Borromean windows of ABCD and its parts, in Gaussian wells

Particles move in the three-dimensional continuum at zero total momentum, with H = Σkᵢpᵢ² + gΣxᵢⱼ v(rᵢⱼ), p = −i∇ and v(r) = −exp(−r²). Here k = ħ²/2m is 1/4 for A, 1/4 for B, 1 for C and 1/2 for D, and x is 1 for AB, 2.1 for AC, 1 for AD, 2 for BC, 1.2 for BD and 2.4 for CD. For ABC, ABD, ACD, BCD and ABCD, numbered as written, bound the critical g above which H has negative spectrum. Which can be bound while none of their parts is?

Bounds are rounded outwards (lower ones down, upper ones up), which can only narrow a proved window. The table's ratios come from the printed bounds, and are also rounded outwards.

Counting nodes at zero energy shows that p² + gv first binds at g₀ ∈ [2.684, 2.6841]. So a pair binds at g₀(kᵢ + kⱼ)/x, which is in [1.342, 1.343] for AB, [1.597, 1.598] for AC, [2.013, 2.014] for AD, [1.677, 1.678] for BC, [1.677, 1.678] for BD and [1.677, 1.678] for CD.
If the kinetic energy T is at least Σaᵢⱼpᵢⱼ², with each pᵢⱼ conjugate to rᵢⱼ, then H ≥ 0 for g ≤ g₀ min(a/x). The naive shares (kᵢ + kⱼ)/(number of bodies − 1) drop each pair's overall motion, and Hall and Post's (kᵢ + kⱼ)(mᵢ + mⱼ)/Σm do not. Better still, take a simplex with squared edges Dᵢⱼ, put (Dⱼₗ − Dᵢₗ)/2Dᵢⱼ of each spectator's pₗ into pᵢⱼ, match T whenever pᵢ = −pⱼ and the rest vanish, and tune D until a is nearly proportional to x. Shares and their equations are exact rationals, used unrounded, and decimals of a/x are rounded down. In the other direction, a trial state has negative energy above g = ⟨T⟩/⟨−Σxv⟩.

ABC. For AB, AC and BC, the naive a/x = (1/4, 0.2976, 5/16) gives 0.671, and Hall and Post's (4/9, 0.3306, 0.3472) gives 0.887. Edges D₁₂ = 40, D₁₃ = 69 and D₂₃ = 70 give p₁₂ = (p₁ − p₂)/2 + (1/80)p₃, p₁₃ = (p₁ − p₃)/2 + (5/23)p₂ and p₂₃ = (p₂ − p₃)/2 + (29/140)p₁. Matching needs
a₁₂ + 0.0799 a₁₃ + 0.0858 a₂₃ ≈ 0.5
0.2377 a₁₂ + a₁₃ + 0.5001 a₂₃ ≈ 1.25
0.2627 a₁₂ + 0.5147 a₁₃ + a₂₃ ≈ 1.25
so T ≈ 0.3730 p₁₂² + 0.7881 p₁₃² + 0.7464 p₂₃². Now a/x ≥ (0.3730, 0.3752, 0.3732), and nothing binds up to 1.001. A Gaussian with ⟨r²⟩ ≈ (2.20, 3.36, 3.42) has ⟨T⟩ ≤ 1.403 and ⟨Σxv⟩ ≤ −0.9544, so its energy is negative from g = 1.471.

ABD. For AB, AD and BD, the naive a/x = (1/4, 3/8, 5/16) gives 0.671, and Hall and Post's (2/5, 9/20, 3/8) gives 1.006. Edges D₁₂ = 30, D₁₃ = 47 and D₂₃ = 45 give p₁₂ = (p₁ − p₂)/2 − (1/30)p₃, p₁₃ = (p₁ − p₃)/2 + (15/94)p₂ and p₂₃ = (p₂ − p₃)/2 + (17/90)p₁. Matching needs
a₁₂ + 0.1159 a₁₃ + 0.0968 a₂₃ ≈ 0.5
0.2844 a₁₂ + a₁₃ + 0.4746 a₂₃ ≈ 0.75
0.2178 a₁₂ + 0.4350 a₁₃ + a₂₃ ≈ 0.75
so T ≈ 0.4062 p₁₂² + 0.4039 p₁₃² + 0.4858 p₂₃². Now a/x ≥ (0.4061, 0.4039, 0.4048), and nothing binds up to 1.084. A Gaussian with ⟨r²⟩ ≈ (2.48, 3.50, 3.32) has ⟨T⟩ ≤ 0.9588 and ⟨Σxv⟩ ≤ −0.6039, so its energy is negative from g = 1.588.

ACD. For AC, AD and CD, the naive a/x = (0.2976, 3/8, 5/16) gives 0.798, and Hall and Post's (0.4251, 9/14, 0.2678) gives only 0.718. Edges D₁₂ = 39, D₁₃ = 35 and D₂₃ = 45 give p₁₂ = (p₁ − p₂)/2 + (5/39)p₃, p₁₃ = (p₁ − p₃)/2 + (3/35)p₂ and p₂₃ = (p₂ − p₃)/2 − (2/45)p₁. Matching needs
a₁₂ + 0.1716 a₁₃ + 0.2964 a₂₃ ≈ 1.25
0.1382 a₁₂ + a₁₃ + 0.2075 a₂₃ ≈ 0.75
0.3946 a₁₂ + 0.3431 a₁₃ + a₂₃ ≈ 1.5
so T ≈ 0.8789 p₁₂² + 0.4190 p₁₃² + 1.009 p₂₃². Now a/x ≥ (0.4185, 0.4190, 0.4205), and nothing binds up to 1.123. A Gaussian with ⟨r²⟩ ≈ (2.91, 2.64, 3.31) has ⟨T⟩ ≤ 1.722 and ⟨Σxv⟩ ≤ −1.051, so its energy is negative from g = 1.639.

BCD. For BC, BD and CD, the naive a/x = (5/16, 5/16, 5/16) gives 0.838, and Hall and Post's (0.4464, 15/28, 0.2678) gives only 0.718. Edges D₁₂ = 34, D₁₃ = 27 and D₂₃ = 38 give p₁₂ = (p₁ − p₂)/2 + (11/68)p₃, p₁₃ = (p₁ − p₃)/2 + (2/27)p₂ and p₂₃ = (p₂ − p₃)/2 − (7/76)p₁. Matching needs
a₁₂ + 0.1814 a₁₃ + 0.3506 a₂₃ ≈ 1.25
0.1144 a₁₂ + a₁₃ + 0.1664 a₂₃ ≈ 0.75
0.4379 a₁₂ + 0.3296 a₁₃ + a₂₃ ≈ 1.5
so T ≈ 0.8171 p₁₂² + 0.4936 p₁₃² + 0.9795 p₂₃². Now a/x ≥ (0.4085, 0.4112, 0.4081), and nothing binds up to 1.095. A Gaussian with ⟨r²⟩ ≈ (3.03, 2.52, 3.36) has ⟨T⟩ ≤ 1.705 and ⟨Σxv⟩ ≤ −1.066, so its energy is negative from g = 1.600.

ABCD. For AB, AC, AD, BC, BD and CD, the naive a/x = (1/6, 0.1984, 1/4, 5/24, 5/24, 5/24) gives 0.447, and Hall and Post's (4/11, 0.2705, 9/22, 0.2840, 15/44, 0.1704) gives 0.457. Edges D₁₂ = 74, D₁₃ = 119, D₁₄ = 105, D₂₃ = 119, D₂₄ = 102 and D₃₄ = 142 give p₁₂ = (p₁ − p₂)/2 − (3/148)p₄, p₁₃ = (p₁ − p₃)/2 + (45/238)p₂ + (37/238)p₄, p₁₄ = (p₁ − p₄)/2 + (2/15)p₂ + (23/210)p₃, p₂₃ = (p₂ − p₃)/2 + (45/238)p₁ + (20/119)p₄, p₂₄ = (p₂ − p₄)/2 + (31/204)p₁ + (23/204)p₃ and p₃₄ = (p₃ − p₄)/2 − (7/142)p₁ − (17/284)p₂. Matching needs
a₁₂ + 0.0967 a₁₃ + 0.1344 a₁₄ + 0.0967 a₂₃ + 0.1211 a₂₄ + 0.00011 a₃₄ ≈ 0.5
(1/4) a₁₂ + a₁₃ + 0.1525 a₁₄ + 0.4748 a₂₃ + 0.0015 a₂₄ + 0.3017 a₃₄ ≈ 1.25
0.2707 a₁₂ + 0.1187 a₁₃ + a₁₄ + 0.00044 a₂₃ + 0.4251 a₂₄ + 0.2031 a₃₄ ≈ 0.75
(1/4) a₁₂ + 0.4748 a₁₃ + 0.00057 a₁₄ + a₂₃ + 0.1500 a₂₄ + 0.3134 a₃₄ ≈ 1.25
0.2301 a₁₂ + 0.0011 a₁₃ + 0.4011 a₁₄ + 0.1102 a₂₃ + a₂₄ + 0.1937 a₃₄ ≈ 0.75
0.00041 a₁₂ + 0.4296 a₁₃ + 0.3715 a₁₄ + 0.4463 a₂₃ + 0.3755 a₂₄ + a₃₄ ≈ 1.5
so T ≈ 0.2982 p₁₂² + 0.6289 p₁₃² + 0.2968 p₁₄² + 0.5979 p₂₃² + 0.3565 p₂₄² + 0.7187 p₃₄². Now a/x ≥ (0.2982, 0.2994, 0.2968, 0.2989, 0.2970, 0.2994), and nothing binds up to 0.796. A Gaussian with ⟨r²⟩ ≈ (2.16, 3.18, 2.86, 3.18, 2.78, 3.70) has ⟨T⟩ ≤ 2.139 and ⟨Σxv⟩ ≤ −1.827, so its energy is negative from g = 1.171.

Sums of correlated Gaussians (their number and time in brackets) give upper bounds. The last column is the critical g relative to the g at which one of the cluster's pairs first binds, so it is at most 1.
cluster | critical g ≥ | ≤, small basis | ≤, large basis | ratio
ABC | 1.001 | 1.209 (8, 0.08 s) | 1.195 (32, 0.5 s) | [0.745, 0.891]
ABD | 1.084 | 1.302 (8, 0.09 s) | 1.286 (32, 0.4 s) | [0.807, 0.959]
ACD | 1.123 | 1.355 (8, 0.07 s) | 1.341 (32, 0.4 s) | [0.702, 0.840]
BCD | 1.095 | 1.324 (8, 0.08 s) | 1.310 (32, 0.5 s) | [0.652, 0.782]
ABCD | 0.796 | 1.024 (10, 0.1 s) | 1.012 (48, 1.7 s) | [0.592, 0.755]
ABC is bound with no bound part for 1.195 < g ≤ 1.342. ABD is bound with no bound part for 1.286 < g ≤ 1.342. ACD is bound with no bound part for 1.341 < g ≤ 1.597. BCD is bound with no bound part for 1.310 < g ≤ 1.677. ABCD has negative spectrum before any pair does, but ABC is only excluded up to 1.001, so which of them binds first is undecided.